A one-dimensional cluster A₂B₂ with contact forces

The real line holds two bosons A of mass 1 and two bosons B of mass 4. H = Σpᵢ²/2mᵢ + Σgᵢⱼδ(xᵢ − xⱼ) over six pairs (ħ = 1), where g(AA) = 1, g(AB) = −1 and g(BB) = −1. Is A₂B₂ stable, and where is the bottom E of its spectrum?

Decimal bounds, including those on the margin of stability, are rounded outwards (lower ones down, upper ones up). Percentages come from the printed bounds.

A pair of reduced mass μ has the cusp exp(−κ|x|), with κ = −μg: κ(AA) = −1 × 1/2 = −1/2, κ(AB) = 1 × 4/5 = 4/5 and κ(BB) = 1 × 2 = 2. So AB is bound at −½ × 4/5 × 1 = −2/5 and B₂ is bound at −½ × 2 × 1 = −1.

Hall–Post: the internal kinetic energy is the sum of the pairs' relative ones with weights (mᵢ + mⱼ)/10, and each weight divides that pair's energy. Dropping the AA repulsion leaves E ≥ −4 × (2/5)/(1/2) − 1/(4/5) = −89/20 = −4.4500.

Barta: E is at least the least Hψ/ψ of any positive ψ. The product ψ of the six cusps cancels every δ, and decays in each gap at the rate a = Σκ of the pairs spanning it. With vᵢ = −∂ᵢ ln ψ/mᵢ, the four orderings up to reflection have
ordering | a | v | Hψ/ψ = −Σ½mv² | probability
AABB | 11/10, 16/5, 18/5 | −11/10, −21/10, −1/10, 9/10 | −121/200 − 441/200 − 1/50 − 81/50 = −89/20 | 0.2578
ABAB | 11/10, 31/10, 18/5 | −11/10, −1/2, −1/2, 9/10 | −121/200 − 1/2 − 1/8 − 81/50 = −57/20 | 0.2661
ABBA | 11/10, 31/10, 11/10 | −11/10, −1/2, 1/2, 11/10 | −121/200 − 1/2 − 1/2 − 121/200 = −221/100 | 0.4354
BAAB | 18/5, 31/10, 18/5 | −9/10, 1/2, −1/2, 9/10 | −81/50 − 1/8 − 1/8 − 81/50 = −349/100 | 0.0407
The least value, in AABB, proves E ≥ −89/20 = −4.4500. The probabilities go as 1/Πa, halved for ABBA and BAAB with no separate mirror image, and averaging with their unrounded values gives E ≤ −3.0097.

The v need not be a gradient. Squaring ∂ᵢ + mᵢvᵢ proves E ≥ −max Σ½mv² whenever the separation speeds of two neighbours, before and after their exchange, add up to at least −2g: −2 for AA, 2 for AB and 2 for BB. The optimum rounds to this, with v reversed and negated in mirror images.
ordering | v | Σ½mv²
AABB | −0.73, −1.73, −0.19, 0.81 | 3.1473
ABAB | −1.23, −0.58, −0.12, 0.92 | 3.12925
ABBA | −1.46, −0.5, 0.5, 1.46 | 3.1316
BAAB | −0.85, 0.5, −0.5, 0.85 | 3.14
In AABB, for instance, AA has 2 × (−1) = −2, AB has 1.54 + 0.46 = 2 with ABAB and BB has 2 × 1 = 2. Hence E ≥ −3.1473.

For an upper bound, let the rate in a gap depend freely on the two groups that it separates: a = 1.2 for A–AB₂, 3.5 for B–A₂B, 2.9 for A₂–B₂ and 3.3 for AB–AB.
ordering | probability | v | Σ½mv² | contacts Σga
AABB | 0.3020 | −1.2, −1.7, −0.15, 0.875 | 3.741 | 1.2 − 2.9 − 3.5 = −5.2
ABAB | 0.2654 | −1.2, −0.525, −0.2, 0.875 | 2.823 | −1.2 − 3.3 − 3.5 = −8
ABBA | 0.3871 | −1.2, −0.525, 0.525, 1.2 | 2.543 | −1.2 − 3.3 − 1.2 = −5.7
BAAB | 0.0455 | −0.875, 0.2, −0.2, 0.875 | 3.103 | −3.5 + 3.3 − 3.5 = −3.7
The unrounded entries give E ≤ −3.0640, and sums of 3, 8 and 24 such functions, with identical particles told apart and then symmetrized, give −3.0799, −3.0899 and −3.0923 (1.2 s).

Against E ≤ −3.0923, relative gaps are 44% for Hall–Post, 44% for Barta and 1.5% for the unrounded v, whose bound is −3.1373 (10 ms). Dropping the AA repulsion lowers that to −3.714. Uncertified, the optimum's multipliers (and the trial state) give probability 0.324 (0.357) to ABBA, 0.373 (0.328) to AABB and 0.257 (0.271) to ABAB, the trial state's three likeliest orderings, while ⟨δ⟩ is 0.41 (0.49) for AA, 1.09 (1.09) for AB and 2.32 (2.33) for BB.

The same bound on the fragments gives thresholds of at least −2.3385 for A + AB₂, −1 for A₂ + B₂, −4/5 for AB + AB and at least −0.6004 for B + A₂B. So A₂B₂ is stable, by at least 0.7538, or about 24% of |E|.